Is there a gap in a four-state chain with the moves 02 ↔ 10, 03 ↔ 22, 11 ↔ 21 and 12 ↔ 30?

Each site of an infinite chain has the states |0⟩, |1⟩, |2⟩, |3⟩, and H = Σhᵢ, where hᵢ acts on 2 consecutive sites as P₁ + P₂ + P₃ + P₄ + (1/2)P₅, with orthogonal projectors on
P₁: 3|02⟩ − |10⟩
P₂: 2|03⟩ + 3|22⟩
P₃: |11⟩ − 3|21⟩
P₄: |12⟩ − 2|30⟩
P₅: the span of |20⟩, |32⟩
Bound Δ, the infimum of the positive spectrum over all finite defects and domain walls between zero-energy states.

All bounds are rounded outwards (lower ones down, upper ones up).

The moves conserve the count N(1) + N(2) + 2N(3). Up to period 3, the repeating patterns on which no term acts are 0, 3, 13 and 133.

On 3 sites, h₁+h₂ splits the strings on which it acts into connected classes. Those with the lowest nonzero levels are:
003 022 102 110 202 210: [[40,60,0,0,0,0], [60,207,−39,0,0,0], [0,−39,130,−39,0,0], [0,0,−39,26,0,−39], [0,0,0,0,182,−39], [0,0,0,−39,−39,130]]/130, eigenvalues 0.00303, 0.155, 0.868, 1.05, …
011 021 101: [[1,−3,0], [−3,18,−3], [0,−3,1]]/10, eigenvalues 0, 1/10, 19/10
012 030 220 (and 1 more with this spectrum): [[26,−52,0], [−52,144,60], [0,60,155]]/130, characteristic polynomial 130x³ − 325x² + 183x − 4, eigenvalues 0.0228, 0.811, 1.67
020 100 (and 1 more with this spectrum): [[14,−3], [−3,1]]/10, characteristic polynomial 20x² − 30x + 1, eigenvalues (15 − √205)/20, (15 + √205)/20
023 103 122 302 310: [[117,−39,0,0,0], [−39,53,60,0,0], [0,60,116,−52,0], [0,0,−52,221,−39], [0,0,0,−39,13]]/130, characteristic polynomial x(1625x⁴ − 6500x³ + 8305x² − 3610x + 216), eigenvalues 0, 0.0707, 0.840, 1.16, 1.93
031 111 121 211 221 301: [[40,0,0,0,60,0], [0,26,−39,−39,0,0], [0,−39,143,0,0,−52], [0,−39,0,130,−39,0], [60,0,0,−39,207,0], [0,0,−52,0,0,104]]/130, characteristic polynomial x(x − 1)(16250x⁴ − 65000x³ + 82825x² − 35650x + 3762), eigenvalues 0, 0.155, 0.566, 1, 1.43, …

Lower bounds. Let εₘ be the least nonzero level of m consecutive terms with open ends. Terms more than 1 apart commute, so their products are ≥ 0, and ‖h‖ ≤ 1. Squaring the block and adding its translates, as Knabe did, then gives Δ ≥ (mεₘ − 1)/(m − 1), which no length below makes positive. A semidefinite program also looks for a γ for which H² − γH splits into positive m-term pieces and positive distant products, so Δ ≥ γ.
m | largest matrix | εₘ ≥ | in the class of | unknowns in the program | γ | seconds
2 | 6 | 0.00302 | 003 | 6 | fails (≈ −0.73) | 0.04
3 | 22 | 0.000680 | 0312 | 93 | fails (≈ −0.12) | 0.1
4 | 80 | 0.000760 | 02313 | – | not run | 0.1

Upper bounds. H maps a finite defect in such patterns only to other shapes and positions of it, and any positive level among these is at least Δ (z is the Bloch phase per step, tried at ±1). A search of hundreds of defects for low levels gave these examples:
- …000 1 000… and …000 2 000… form a closed class, which stays in place. On it 10H = [[1,−3], [−3,14]]. Here the lowest level is (15 − √205)/20 ≤ 0.03411.
- …333 0 333…, …333 12 333… and …333 22 333… form a closed class, which stays in place. On it 130H = [[144,−52,60], [−52,26,0], [60,0,155]]. Here the lowest level is at most 0.02278, a root of 130x³ − 325x² + 183x − 4.
- …333 02 333…, …333 10 333… and …333 122 333… form a closed class, which travels in steps of 1. On it 130H = [[221,−39,−52], [−39,53,60z⁻¹], [−52,60z,116]]. Its rank is 2 at z = −1, with null vector (1, 3, 2), but 3 at z = 1. So a band rises continuously from zero, as about 0.026 times the squared change in wave number.

Hence Δ = 0, and no block of any length could give a positive bound.